Temple and Schur bounds for Fe₄ as a cubane

All 4 sites are Fe³⁺ (s = 5/2). H = Σ J Sᵢ·Sⱼ over 6 bonds (model values, cm⁻¹):
J = 34 on 1–2
J = 30 on 1–3, 1–4, 2–3, 3–4
J = 25 on 2–4
Bound E(S), the lowest energy of total spin S, and find the ground state's spin.

Bounds are rounded outwards (lower ones down, upper ones up), and the squared elements w and the terms of Schur's sum are rounded up. Errors and differences come from the printed numbers.

With S(…) summing spins, H is H₀ = 25 S₂·S₄ + 30 S₁·S(2,4) + 30 S(1,2,4)·S₃ plus V = 4 S₁·S₂. If S(2,4) and S(1,2,4) have spins a and b, H₀ has Kambe's levels ε = −2.5 a(a+1) + 15 S(S+1) − 481.25. Also 4 S₁·S₂ ≥ −4×(5/2)×(5/2 + 1) = −35.

By Weyl, a sector's nth level is at least its nth ε − 35; ρ is this bound for n = 2. Its first Kambe state has ⟨H⟩ = η ≥ E, where each bond of V adds J × projection factors × the dot product of the groups it joins. V's squared elements w to other states follow from 6j symbols, and only nonzero ones are listed. Temple gives E ≥ η − Σw/(ρ − η) if η < ρ. The Schur complement gives E ≥ L if L < ρ and Σ w/(ε − 35 − L) ≤ η − L.

S = 0, 6 multiplets: (a, b) = (5, 5/2) at ε = −556.25, (4, 5/2) at −531.25, (3, 5/2) at −511.25, (2, 5/2) at −496.25, …
  η = −556.25 + 4×(1/2)×(−15) = −586.25, and ρ = −566.25.
  To (4, 5/2) at −531.25: w = 4²×275/144 < 30.56
  Temple: E ≥ −586.25 − 30.56/20 ≥ −587.778.
  Schur: L = −587.677 works, as 30.56/21.427 ≤ 1.4263 ≤ 1.427.

S = 1, 15 multiplets: (a, b) = (5, 5/2) at ε = −526.25, (5, 7/2) at −526.25, (4, 3/2) at −501.25, (4, 5/2) at −501.25, …
  η = −526.25 + 4×(1/2)×(−15) = −556.25. The lowest ε is degenerate, so Weyl's E ≥ −561.25 stands.

Diagonalization certifies −587.14231 ≤ E(0) ≤ −587.14230. Errors from that upper end, relative to η − E ≈ −586.25 + 587.1423 = 0.8923, with Schur and Ritz keeping the lowest Kambe states exactly:
  Weyl: ≥ −591.25 (460%)
  Temple: ≥ −587.778 (71%)
  1 state: ≥ −587.677 (60%), ≤ −586.25 (100%)
  2 states: ≥ −587.164 (2.4%), ≤ −587.102 (4.5%)
  3 states: ≥ −587.14305 (0.084%), ≤ −587.1408 (0.17%)
  5 states: ≥ −587.14231 (<0.01%), ≤ −587.14230 (<0.01%)
Second-order perturbation theory, −586.25 − 30.56/25 ≈ −587.472, is too low by 37% of η − E.

For other spins Weyl gives E(2) ≥ −501.25 from (5, 5/2), E(3) ≥ −411.25 from (5, 5/2), E(4) ≥ −291.25 from (5, 5/2), and no less for the rest. So S = 0 is lowest, by between −561.25 + 587.1423 = 25.8923 and −556.25 + 587.14231 = 30.89231 cm⁻¹.